Saturation field of competing exchange on the J₁–J₂ honeycomb lattice, J = (−1, 1)

Spins 1/2 sit on the infinite J₁–J₂ honeycomb lattice. Its 2D cell has two sites (A1, A2), and A2(−1,0) is A2 shifted by (−1,0) cells. Each cell's nine bonds form two symmetry classes:
class 1, J₁ = −1: A1–A2, A1–A2(−1,0), A1–A2(0,−1) (first neighbours, making a connected net)
class 2, J₂ = 1: A1–A1(1,0), A1–A1(0,1), A1–A1(1,−1), A2–A2(1,0), A2–A2(0,1), A2–A2(1,−1) (second neighbours, making separate nets)
H = Σ J Sᵢ·Sⱼ − h Σ Sᶻᵢ counts each bond once, with ħ = 1. Bound h*, the least h at which the fully polarized state is a ground state.

Bounds, including the single magnon's threshold, are rounded outwards (lower ones down, upper ones up), and a tiny safety margin can shift even round values. Gaps and percentages come from the printed bounds, but the figure after “at least” is the exact difference, rounded down.

Let p₁, p₂ average the singlet projector Π = 1/4 − S·S by class, and n average ν = 1/2 − Sᶻ. A cell's energy exceeds the polarized state's by 3p₁ − 6p₂ + 2hn. Since 0 ≤ Πᵢⱼ ≤ νᵢ + νⱼ, and the antiferromagnetic couplings sum to 6 at A1, h* ≤ 6.

Give a magnon, or one flipped spin, the amplitudes u = 1, 1 on A1, A2, changing sign with each step along the second axis. A bond's Π is then (Δu)²/2, and by class Σ(Δu)² is 4 and 4 × 2² = 16. So h* ≥ (−4 + 16)/(2 × 2) = 3.

Each of these optimized states lies below the polarized one for h under its entry, by interval arithmetic.
state | h* ≥
one magnon, with Bloch phases (85°, −145°) per cell | 3.124
two magnons over 3000 nearby relative positions, with Bloch phases (0°, 0°) per cell | 3.172
14 unentangled spins, repeated by (3,−4) (1,1), with n = 0.06 | 2.940
two 10-site clusters, repeated by (4,−2) (1,2), with n = 0.09 | 2.951
two 12-site clusters joined by six 4-site gates, repeated by (3,−3) (1,3), with n = 0.12 | 2.959
A search for compact bound states of three or four magnons found none that beats one magnon.

Spread the coefficients of 3p₁ − 6p₂ + 2hn over a cluster to make an operator W, perhaps with added terms whose weights cancel over equivalent places. If W ≥ 0, then summing its symmetry copies shows that no state lies below the polarized one, so h* ≤ h. Here are six of 50 clusters tried with tuned weights, each the best trade-off of bound and simplicity in its size range, except II, picked as a weaker contrast:
I, a triangle with two of its 14 neighbours: A1, A2, A1(1,0), A1(0,1), A1(1,−1)
II, a class-2 triangle with three of its 15 neighbours: A1, A1(1,0), A1(1,−1), A2, A2(0,−1), A2(1,−1)
III, A1 with three of its nine neighbours and three further sites: A1, A2, A2(−1,0), A2(0,−1), A2(1,−1), A2(−1,1), A2(−1,−1)
IV, a class-2 triangle with six of its 15 neighbours: A1, A1(1,0), A1(1,−1), A2, A2(0,−1), A2(1,−1), A1(0,1), A1(0,−1), A1(2,−1)
V, a class-2 triangle with nine of its 15 neighbours: A1, A1(1,0), A1(1,−1), A2, A2(0,−1), A2(1,−1), A1(0,1), A1(0,−1), A1(2,−1), A2(1,0), A2(−1,0), A2(1,−2)
VI, A1 with its nine neighbours and three further sites: A1, A2, A2(−1,0), A2(0,−1), A2(1,−1), A2(−1,1), A2(−1,−1), A1(1,0), A1(−1,0), A1(0,1), A1(0,−1), A1(1,−1), A1(−1,1)
The table has the best h at which a search by Newton's method certified each, to 0.001, with the number of free weights in brackets.
cluster | sites | equal weights | tuned weights | added pair terms | added three-site terms | gap relative to 3.172 | seconds
I | 5 | 5.208 | 3.531 (6) | 3.507 (12) | 3.478 (18) | 9.6% | 0.7
II | 6 | 3.751 | none free | none free | none free | 18% | 0.5
III | 7 | 4.667 | 3.473 (3) | 3.461 (5) | 3.457 (6) | 9.0% | 2
IV | 9 | 4.603 | 3.419 (5) | 3.413 (11) | 3.410 (29) | 7.5% | 2
V | 12 | 3.928 | 3.397 (3) | 3.386 (9) | not run | 6.7% | 5
VI | 13 | 4.846 | 3.373 (9) | 3.365 (29) | not run | 6.1% | 11

At h = 3.38, number the sites of VI from 1 to 13 and share out these weights evenly:
Π, class 1, total 3: 1.33 over 1–2, 1–3, 1–4; 1.34 over 2–8, 2–10, 3–9, 3–13, 4–11, 4–12; 0.33 over 5–8, 5–12, 6–10, 6–13, 7–9, 7–11
Π, class 2, total −6: −2.56 over 1–8, 1–9, 1–10, 1–11, 1–12, 1–13; −1.26 over 2–3, 2–4, 3–4; −0.9 over 2–5, 2–6, 3–6, 3–7, 4–5, 4–7; −0.71 over 8–10, 9–13, 11–12; −0.57 over 8–12, 9–11, 10–13
ν, total 6.76: 1.48 over 1; 1.76 over 2, 3, 4; 0.51 over 5, 6, 7; 3.01 over 8, 9, 10, 11, 12, 13
With 1 to 6 flipped spins, W's lowest levels are 0.00083, 0.0015, 0.031, 0.065, 0.12, 0.32, and no other sector of flipped spins goes below the least of them. Interval Cholesky factorization proves W ≥ 0.00083 outside the polarized state, where it vanishes, so h* ≤ 3.38. The table's 3.373 comes from a separate certificate at that h, with the weights tuned to seven decimals.

The best upper bound is the table's entry for VI with added pair terms, whose certificate isn't printed. So 3.172 ≤ h* ≤ 3.365. Cluster VI closes 93% of the distance from 6 to 3.172. The softest single magnon found would put the threshold at 3.124, which the state of two magnons proves too low by at least 0.047.